Certified correlations of a spin-½ Heisenberg strip with four sites and two triangles per cell

Each cell n ∈ ℤ has spins aₙ, bₙ, cₙ and dₙ of length ½ (ħ = 1), and

H = Σₙ [1.5 (aₙ·bₙ + bₙ·dₙ) + aₙ·cₙ + cₙ·dₙ + bₙ·cₙ + bₙ·bₙ₊₁].

Bound the mean of O = aₙ·bₙ, averaged over n, in every ground state, and then other correlations.

Bounds, including those on probabilities, are rounded outwards (lower ones down, upper ones up). Widths and probabilities come from the printed bounds.

The spectrum of O runs from −0.75 to 0.25. A matrix-product state of bond dimension χ = 48 has energy at most U = −2.3143 per cell. A ground state of H is a trial state for H + tΣₙO, so if that operator's energy is at least L(t), then t⟨O⟩ ≥ L(t) − U.

For t = 1, that operator is the sum of the translates of

K = 2.5 a₁·b₁ + 1.5 b₁·d₁ + a₁·c₁ + c₁·d₁ + b₁·c₁ + b₁·b₂.

The cluster also holds a₂, which this operator leaves free but the sectors count. The sectors of K begin at −2.936 for total spin 0, −2.936 for 1, −1.981 for 2 and 2 for 3. So ⟨O⟩ ≥ (−2.936 + 2.3143)/1 ≥ −0.622.

For t = −1, take

K = 0.5 a₁·b₁ + 1.5 b₁·d₁ + a₁·c₁ + c₁·d₁ + b₁·c₁ + b₁·b₂.

The cluster also holds a₂, which this operator leaves free but the sectors count. The sectors of K begin at −2.109 for total spin 0, −2.109 for 1, −1.100 for 2 and 1.5 for 3. So ⟨O⟩ ≤ (−2.109 + 2.3143)/(−1) ≤ −0.205.

Averaged over translations, any state's density matrix on the consecutive sites d₁, a₂, b₂, c₂, d₂, a₃, b₃, c₃, d₃, a₄, b₄ (written d₁…b₄) has equal marginals on its first and last seven spins. Minimizing the energy over all such matrices, at round values of t picked with hindsight from the optimization below, gives:

t | L(t) | ⟨O⟩
−0.5 | −2.121 | ≤ −0.386
−0.2 | −2.2319 | ≤ −0.412
−0.1 | −2.2749 | ≤ −0.394
0.1 | −2.3689 | ≥ −0.546
0.2 | −2.4194 | ≥ −0.526
0.5 | −2.583 | ≥ −0.538

With t optimized for each side, and shown rounded, the interval closes as follows. Each row rests on separate certificates, which are not printed. Widths are fractions of the operator's spectral range.

best cluster tried of each length, by L(0) | L(0) | best t (lower, upper) | ⟨O⟩ | width | time
a₁…b₂ | −2.397 | 1.08, −0.7195 | −0.622 to −0.218 | 40% | 0.06 s
a₁…c₂ | −2.395 | 1.05, −0.718 | −0.618 to −0.218 | 40% | 0.06 s
a₁…d₂ | −2.395 | 1.05, −0.731 | −0.618 to −0.222 | 40% | 0.08 s
b₁…b₃ | −2.332 | 0.42, −0.34 | −0.556 to −0.374 | 18% | 0.2 s
a₁…b₃ | −2.325 | 0.309, −0.266 | −0.535 to −0.391 | 14% | 0.6 s
d₁…b₄ | −2.3206 | 0.24, −0.212 | −0.525 to −0.412 | 11% | 3 s

Without any U, d₁…b₄ allows −0.75 to 0.25; with U = −1.24999 (χ = 1), −0.75 to 0.248; with U = −1.981 (χ = 2), −0.745 to −0.011; with U = −2.283 (χ = 4), −0.596 to −0.324.

The same method bounds other means. The last two columns, from the density matrix that gives L(0) and from the trial state, are uncertified.

operator | spectral range | proved on d₁…b₄ | width | at L(0) | trial state
aₙ·bₙ | 1 | −0.525 to −0.412 | 11% | −0.470 | −0.473
aₙ·cₙ | 1 | −0.553 to −0.438 | 12% | −0.497 | −0.500
bₙ·cₙ | 1 | 0.223 to 0.247 | 2.4% | 0.238 | 0.239
bₙ·bₙ₊₁ | 1 | −0.202 to −0.105 | 9.7% | −0.153 | −0.134
dₙ·aₙ₊₁ | 1 | −0.125 to −0.033 | 9.2% | −0.078 | −0.066
cₙ·aₙ₊₁ | 1 | 0.001 to 0.089 | 8.8% | 0.046 | 0.038
dₙ·bₙ₊₁ | 1 | 0.053 to 0.125 | 7.2% | 0.091 | 0.080
aₙ·dₙ | 1 | 0.2450 to 0.25 | 0.50% | 0.2499 | 0.2500
cₙ·bₙ₊₁ | 1 | −0.101 to −0.013 | 8.8% | −0.056 | −0.048

These averages over n have consequences. The spins aₙ and bₙ are entangled for at least some n, as −0.412 < −0.25, the limit for separable states, and form a singlet with mean probability 66.2 to 77.5%. The spins aₙ and cₙ are entangled for at least some n, as −0.438 < −0.25, and form a singlet with mean probability 68.8 to 80.3%. The term bₙ·cₙ has a positive mean energy, at least 0.223.